Inner projections for two fermions on a ring, with softened dipolar repulsion

Two spin-polarized fermions on a ring have H = ½(p₁² + p₂²) + V, with V = 20/(1 + r³) along the chord r, for unit radius. E is the lowest level with total angular momentum 0.

Bounds are rounded outwards (lower ones down, upper ones up). Gaps come from the printed numbers.

Write the state as f(r) times the free state with momenta −1 and 1. On f, H = 1 + K + V, and means ⟨…⟩ have the weight r²(4 − r²)^(1/2) on [0, 2]. Here Krᵏ = ¼k(k + 4) rᵏ − k(k + 1) rᵏ⁻², so Kr² = −6 + 3r² and Kr³ = −12r + (21/4)r³. Its levels are 0, 3, 8, 15, … ⟨Krᵏ⟩ = 0 and ⟨r⟩ = μ = (64/15)/π ≈ 1.358122 give ⟨r²⟩ = 2, ⟨r³⟩ = (16/7)μ, ⟨r⁴⟩ = 5, ⟨r⁵⟩ = (128/21)μ, ⟨r⁶⟩ = 14, ⟨r⁷⟩ = (4096/231)μ, ⟨r⁸⟩ = 42 and ⟨r⁹⟩ = (163840/3003)μ.

Schwarz's inequality gives V ≥ |g⟩⟨g|/⟨g²/V⟩ for any g. Choosing g = (K − ε)f makes this weaker repulsion solvable: it lifts as many of K's levels above ε as the quadratic form G = ⟨fg⟩ + ⟨g²/V⟩ has negative directions. Try f = 1, with Kf = 0 and 1/V = (1 + r³)/20:
⟨(1 + r³)f²⟩ = ⟨1 + r³⟩ = 1 + (16/7)μ.
So G ≈ 0.205214ε² − ε, negative from 0 to 4.873. K's next level is 3, so this proves only E − 1 ≥ 3.

At ε = 4.441, two levels must be lifted:
f = 1 − 0.26r² − 0.069r³
g = −2.881 + 0.828r + 0.37466r² − 0.055821r³
⟨fg⟩ ≈ −0.5462
⟨g²/V⟩ ≈ 0.2135;
f = 1 − 0.54r² + 3.9r³
g = −1.201 − 46.8r + 0.77814r² + 3.1551r³
⟨fg⟩ ≈ −719.617
⟨g²/V⟩ ≈ 719.532.
G ≈ [[−0.3327, 0.00282], [0.00282, −0.085]] is negative definite, so E − 1 ≥ 4.441. Bazley's projection on 1, 2, 4, 8 and 16 of K's eigenfunctions gives 3.000, 4.405, 4.441525, 4.441575936 and 4.441575991.

Building f from the first n of 1, r², r³, …, with Rayleigh–Ritz in the same, encloses E − 1. Gaps are relative to V's shift of this level, about 4.44.
n | lower | upper | gap | time
2 | 4.405 | 4.506 | 2.3% | 9 ms
3 | 4.44141 | 4.44168 | 0.0061% | 20 ms
4 | 4.44144 | 4.44163 | 0.0043% | 20 ms
6 | 4.44157550 | 4.44157608 | 1.3×10⁻⁵% | 30 ms
8 | 4.4415759829 | 4.4415759921 | 2.1×10⁻⁷% | 40 ms
So, with Bazley's lower bound, 5.441575991 ≤ E ≤ 5.4415759921.